Weighted cluster bounds for the Hubbard model on the body-centred cubic lattice at n = 5/8

Spin-½ electrons move on an infinite three-dimensional lattice. The bond vectors, in the lattice basis, are (1,0,0), (0,1,0), (0,0,1), (1,1,1). Each site has eight bonds.

  H = −Σ_bonds t T_ij + Σ_sites U d_i,

with T_ij = Σ_σ (c†_iσ c_jσ + h.c.), n_i = n_i↑ + n_i↓ and d_i = n_i↑ n_i↓. Here t = 1 and U = 5. There are n = 5/8 electrons per site, and e is the ground-state energy per site. How well do clusters of 2 to 9 sites, and stars, bound e from below?

Bounds are rounded outwards (lower ones down, upper ones up), and levels are rounded down unless marked “about”. Unless stated otherwise, gaps and percentages come from the printed numbers.

Single bonds. Sharing each site's terms equally among its bonds writes H as a sum of two-site operators h.
  4 per cell: h = −T_12 + 0.625(d_1 + d_2). Its covalent and even ionic singlets form [[0, −2], [−2, 0.625]]. With N = 0 to 4 electrons the lowest levels are 0, −1, 0.3125 − 0.0625√1049 ≥ −1.7118, −0.375 and 1.25.
A bond holds N = 5/4 on average, and the cheapest mixture has N = 1 and 2, with weights 3/4 and 1/4, so e ≥ 4 × [3/4 × (−1) + 1/4 × (−1.7118)] = −4.7118.

Stars. Give each site its own terms and half of each of its bonds. Its neighbours then enter through a single orbital 2, with hopping ½√(Σt²).
  Σt² = 8 × 1², so h = −√2 T_12 + 5 d_1, with lowest levels 0, −√2 ≥ −1.4143, −2.2930, 2.5 − 0.5√33 ≥ −0.3723 and 5 for N = 0 to 4.
So e ≥ −2.2930.

Upper bounds come from trial states. Uncorrelated sites, filled at random so as to minimize just the on-site terms, have energy 0. A Hartree–Fock state (local spins up to 0.02, a net spin of 0.02 per site) gives e ≤ −1.4432. Separate rods holding 7/12 of the bonds, in matrix-product states of bond dimension 50, give e ≤ −1.0926. A gap is the distance from a lower bound to −1.4432, relative to the energy 1.4432 gained over the uncorrelated sites.

Anderson's clusters. Averaging a ground state over the lattice's symmetries keeps its energy and gives equivalent terms equal means. So if a cluster operator h has the same total coefficient, for each type of term, as one cell of H − μ Σ n_i, then e − 0.625μ = ⟨h⟩, which is at least the lowest level λ of h over all sectors of particle number and Sᶻ. Each bound has its own best μ, and a cluster's means refer to a mixture of the lowest states of h with the right density. The table gives the lower bound on e when each total is shared equally, and when the shares are optimized. Sites are named by position, so 100 is the site at (1,0,0).
row | sites | shape | bonds | largest sector | equal weights | optimized | gap | seconds
(a) | 000 001 011 | path | 2 | 9 | −4.8235 | −4.5787 | 217% | <0.1
(b) | 000 001 011 111 | 4-ring | 4 | 36 | −3.6061 | −3.6061 | 150% | <0.1
(c) | 000 001 010 111 | star | 3 | 36 | −4.1659 | −3.8744 | 168% | <0.1
(d) | 000 001 010 011 111 | three 4-rings | 6 | 100 | −2.9431 | −2.9140 | 102% | 0.2
(e) | 000 001 011 101 112 | star | 4 | 100 | −3.6181 | −3.3278 | 131% | 0.1
(f) | 000 001 011 101 111 112 | six 4-rings | 8 | 400 | −2.5726 | −2.5052 | 74% | 0.4
(g) | 000 011 101 110 111 222 | star | 5 | 400 | −3.2453 | −2.9536 | 105% | 0.3
(h) | 000 001 010 011 101 111 112 | eight 4-rings | 10 | 1225 | −2.7662 | −2.5040 | 74% | 2
(i) | 000 011 101 111 121 211 222 | star | 6 | 1225 | −2.9707 | −2.6779 | 86% | 1
(j) | 000 001 010 011 100 101 110 111 | twelve 4-rings | 13 | 4900 | −2.5768 | −2.4984 | 73% | 5
(k) | 000 011 101 110 111 112 121 211 | star | 7 | 4900 | −2.7582 | −2.4641 | 71% | 5
(l) | 000 011 101 110 111 112 121 211 222 | star | 8 | 15876 | −2.5876 | −2.2923 | 59% | 51
With equal weights (e), (g), (h), (i), (j), (k) and (l) each lose to some smaller cluster. Optimized, (f) with 6 sites beats every equal-weight row. At equal size, optimized (k) beats (j) despite having fewer bonds.

Number the sites as listed, from 1. Row (a) has bonds 12 23. Its optimized weights, at μ = −6.51, round to
  h = −4(T_12 + T_23)/2 + 1.93(d_1 + d_3)/2 + 3.07 d_2 + 3.41(n_1 + n_3)/2 + 3.1 n_2.
With 0, 1, 2, … electrons the lowest levels are about 0.00, −0.511, −0.510, 1.52, 4.03, 10.27, 18.02. The proved minimum gives e ≥ −0.5107 − 6.51 × 0.625 ≥ −4.5795. A separate certificate, not shown, has less rounded coefficients, and its own minimum over all particle numbers gives −4.5787.

Row (d) has bonds 12 13 15 24 34 45. Its optimized weights, at μ = 0.94, round to
  h = −4(T_12 + T_13 + T_15 + T_24 + T_34 + T_45)/6 + 3.32(d_1 + d_4)/2 + 1.68(d_2 + d_3 + d_5)/3 − 0.7(n_1 + n_4)/2 − 0.24(n_2 + n_3 + n_5)/3.
The levels are about 0.00, −1.85, −3.500, −3.502, −3.502, −3.488, −3.09, −2.66, −1.80, 0.54, 3.12. The proved minimum gives e ≥ −3.5018 + 0.94 × 0.625 = −2.9143. A separate certificate with less rounded coefficients gives −2.9140.

Row (f) has bonds 12 15 23 24 26 35 45 56. Its optimized weights, at μ = 0.91, round to
  h = −4(T_12 + T_15 + T_23 + T_24 + T_26 + T_35 + T_45 + T_56)/8 + 1.13(d_1 + d_3 + d_4 + d_6)/4 + 3.87(d_2 + d_5)/2 − 0.12(n_1 + n_3 + n_4 + n_6)/4 − 0.79(n_2 + n_5)/2.
The levels are about 0.00, −1.64, −3.074, −3.073, −3.075, −3.068, −3.060, −2.84, −2.61, −2.37, −1.44, 0.73, 3.18. The proved minimum gives e ≥ −3.0748 + 0.91 × 0.625 ≥ −2.5061. A separate certificate with less rounded coefficients gives −2.5052.

Row (k) has bonds 15 25 35 45 56 57 58. In its certificate, at μ = −0.11, h is the sum over rows of the coefficient times the average of the operators.
operators | equal share | mean at equal shares (uncertified) | optimized coefficient, rounded
d_i, total 5:
  d_1, d_2, d_3, d_4, d_6, d_7, d_8 | 7/8 | 0.02 | 0.45
  d_5 | 1/8 | 0.21 | 4.55
n_i, total 0.11:
  n_1, n_2, n_3, n_4, n_6, n_7, n_8 | 7/8 | 0.58 | −0.04
  n_5 | 1/8 | 0.94 | 0.15
The terms that leave no choice add −4(T_15 + T_25 + T_35 + T_45 + T_56 + T_57 + T_58)/7.
The levels are about 0.00, −1.44, −2.396, −2.396, −2.396, −2.395, −2.395, −2.394, −2.393, −2.34, −2.28, −2.23, −2.17, −2.11, −2.06, 0.07, 5.22. The proved minimum gives e ≥ −2.3963 − 0.11 × 0.625 ≥ −2.4651. A separate certificate with less rounded coefficients gives −2.4641. Equal weights let ⟨n_5⟩ exceed ⟨n_1⟩ by 0.36, and the optimum brings both to about 0.63.

Reweighting (k) gains 0.2941, or 22% of its gap at equal weights. By the unrounded bounds of separate runs, reweighting only d_i gives over 99% of that gain and only n_i gives 58%.

The gap 1.0209 of (k) splits among the terms of H by the difference of their uncertified means:
term | coefficient per site | mean in the bound | in the best trial state | part of the gap
T_ij | −4 | 0.6741 | 0.4824 | 0.767
d_i | 5 | 0.0465 | 0.0973 | 0.254

Result: −2.2923 ≤ e ≤ −1.4432, a gap of 59%. The lower bound comes from row (l), by a separate certificate that is not shown.